Moments of a positive wave function for a linear rotor in an axial field

(a) A linear rotor has H = L² + V with V = cos²θ, in units of its rotational constant. E₀ is its lowest energy. Enclose E₀ by the method of Handy and Bessis, with no trial state.
(b) As in (a), with V = 10 cos²θ.

Bounds are rounded outwards (lower ones down, upper ones up). Gaps and percentages come from the rounded numbers as printed.

(a) The ground state has no node, so work among functions of θ alone. Here ∇²ψ = ψ″ + ψ′ cot θ, with weight sin θ. With c = cos θ ∈ [−1, 1], V = c².

The lowest eigenfunction ψ is positive, so μₙ = (c²ⁿ, ψ) are moments of a positive measure; set μ₀ = 1. Moving H onto the test function gives Eμₙ = (Hc²ⁿ, ψ), which fixes each next moment.

Eμ₀ = μ₁ gives μ₁ = E. As c² ≥ 0, μ₁ ≥ 0, that is E ≥ 0. As 1 − c² ≥ 0, μ₀ − μ₁ ≥ 0, that is E ≤ 1.

Eμ₁ = −2μ₀ + 6μ₁ + μ₂ gives μ₂ = E² − 6E + 2. As c²(1 − c²) ≥ 0, μ₁ − μ₂ ≥ 0, that is −E² + 7E − 2 ≥ 0. Its real zeros are near 0.29844 and 6.70. It is negative on [0, 0.298], so E₀ > 0.298. By Cauchy–Schwarz, μ₀μ₂ − μ₁² ≥ 0, that is E ≤ 1/3.

Eμ₂ = −12μ₁ + 20μ₂ + μ₃ gives μ₃ = E³ − 26E² + 134E − 40. By Cauchy–Schwarz with weight c², μ₁μ₃ − μ₂² ≥ 0, that is −7E³ + 47E² − 8E − 2 ≥ 0. Its real zeros are near −0.137, 0.318822 and 6.53. It is negative on [0.298, 0.3188], so E₀ > 0.3188. By Cauchy–Schwarz with weight 1 − c², (μ₀ − μ₁)(μ₂ − μ₃) − (μ₁ − μ₂)² ≥ 0, that is −7E³ + 57E² − 77E + 19 ≥ 0. Its real zeros are near 0.319237, 1.30 and 6.52. It is negative on [0.3193, 1/3], so E₀ < 0.3193.

Eμ₃ = −30μ₂ + 42μ₃ + μ₄ gives μ₄ = E⁴ − 68E³ + 1256E² − 5848E + 1740. By Cauchy–Schwarz with weight c² − c⁴, (μ₁ − μ₂)(μ₃ − μ₄) − (μ₂ − μ₃)² ≥ 0, that is −11E⁵ + 379E⁴ − 3725E³ + 12175E² − 6332E + 898 ≥ 0. Its real zeros are near 0.28028, 0.318999, 6.53, 6.81 and 20.5. It is negative on [0.3188, 0.3189], so E₀ > 0.3189. By Cauchy–Schwarz with weight c⁴, μ₂μ₄ − μ₃² ≥ 0, that is −11E⁵ + 361E⁴ − 3236E³ + 9652E² − 5708E + 940 ≥ 0. Its real zeros are near 0.319002, 0.39388, 5.08, 6.53 and 20.5. It is negative on [0.3191, 0.3193], so E₀ < 0.3191.

So 0.318900 ≤ E₀ ≤ 0.319100, a gap of 0.063% of the zero-point energy. Numerically (uncertified) E₀ ≈ 0.3190001. On the same scale the lower bounds 0.000000, 0.298000, 0.318800 and 0.318900 miss it by 100%, 6.6%, 0.063% and 0.031%, and the upper bounds 1.000000, 0.333334, 0.319300 and 0.319100 by 213%, 4.5%, 0.094% and 0.031%.

(b) With c = cos θ ∈ [−1, 1], V = 10c².

Eμ₀ = 10μ₁ gives μ₁ = E/10. As c² ≥ 0, μ₁ ≥ 0, that is E ≥ 0. As 1 − c² ≥ 0, μ₀ − μ₁ ≥ 0, that is E ≤ 10.

Eμ₁ = −2μ₀ + 6μ₁ + 10μ₂ gives μ₂ = (E² − 6E + 20)/100. As c²(1 − c²) ≥ 0, μ₁ − μ₂ ≥ 0, that is −E² + 16E − 20 ≥ 0. Its real zeros are near 1.3668 and 14.6. It is negative on [0, 1.36], so E₀ > 1.36. By Cauchy–Schwarz, μ₀μ₂ − μ₁² ≥ 0, that is E ≤ 10/3.

Eμ₂ = −12μ₁ + 20μ₂ + 10μ₃ gives μ₃ = (E³ − 26E² + 260E − 400)/1000. By Cauchy–Schwarz with weight c², μ₁μ₃ − μ₂² ≥ 0, that is −7E³ + 92E² − 80E − 200 ≥ 0. Its real zeros are near −1.07, 2.22344 and 12.0. It is negative on [1.36, 2.223], so E₀ > 2.223. By Cauchy–Schwarz with weight 1 − c², (μ₀ − μ₁)(μ₂ − μ₃) − (μ₁ − μ₂)² ≥ 0, that is −7E³ + 192E² − 1580E + 2800 ≥ 0. Its real zero is near 2.4221. It is negative on [2.43, 10/3], so E₀ < 2.43.

Eμ₃ = −30μ₂ + 42μ₃ + 10μ₄ gives μ₄ = (E⁴ − 68E³ + 1652E² − 13120E + 22800)/10000. By Cauchy–Schwarz with weight c² − c⁴, (μ₁ − μ₂)(μ₃ − μ₄) − (μ₂ − μ₃)² ≥ 0, that is −11E⁵ + 622E⁴ − 11816E³ + 85480E² − 179600E + 88000 ≥ 0. Its real zeros are near 0.703, 2.299233, 11.8, 16.8 and 24.9. It is negative on [2.223, 2.2992], so E₀ > 2.2992. By Cauchy–Schwarz with weight c⁴, μ₂μ₄ − μ₃² ≥ 0, that is −11E⁵ + 442E⁴ − 5036E³ + 23080E² − 95600E + 148000 ≥ 0. Its real zeros are near 2.312177, 11.7 and 24.4. It is negative on [2.3122, 2.43], so E₀ < 2.3122.

Eμ₄ = −56μ₃ + 72μ₄ + 10μ₅ gives μ₅ = (E⁵ − 140E⁴ + 7108E³ − 146624E² + 1113040E − 1865600)/100000. As c⁶(1 − c²)² ≥ 0, μ₃ − 2μ₄ + μ₅ ≥ 0, that is E⁵ − 160E⁴ + 8568E³ − 182264E² + 1401440E − 2361600 ≥ 0. Its real zeros are near 2.303808, 11.8, 25.3, 46.0 and 74.6. It is negative on [2.2992, 2.3038], so E₀ > 2.3038. As c⁴(1 − c²)³ ≥ 0, μ₂ − 3μ₃ + 3μ₄ − μ₅ ≥ 0, that is −E⁵ + 170E⁴ − 9448E³ + 204984E² − 1590640E + 2689600 ≥ 0. Its real zeros are near 2.306636, 11.8, 25.1, 47.0 and 83.8. It is negative on [2.3067, 2.3122], so E₀ < 2.3067.

So 2.30380 ≤ E₀ ≤ 2.30670, a gap of 0.13% of the zero-point energy. Numerically (uncertified) E₀ ≈ 2.305040. On the same scale the lower bounds 0.00000, 1.36000, 2.22300, 2.29920 and 2.30380 miss it by 100%, 41%, 3.6%, 0.25% and 0.054%, and the upper bounds 10.00000, 3.33334, 2.43000, 2.31220 and 2.30670 by 334%, 45%, 5.4%, 0.31% and 0.072%.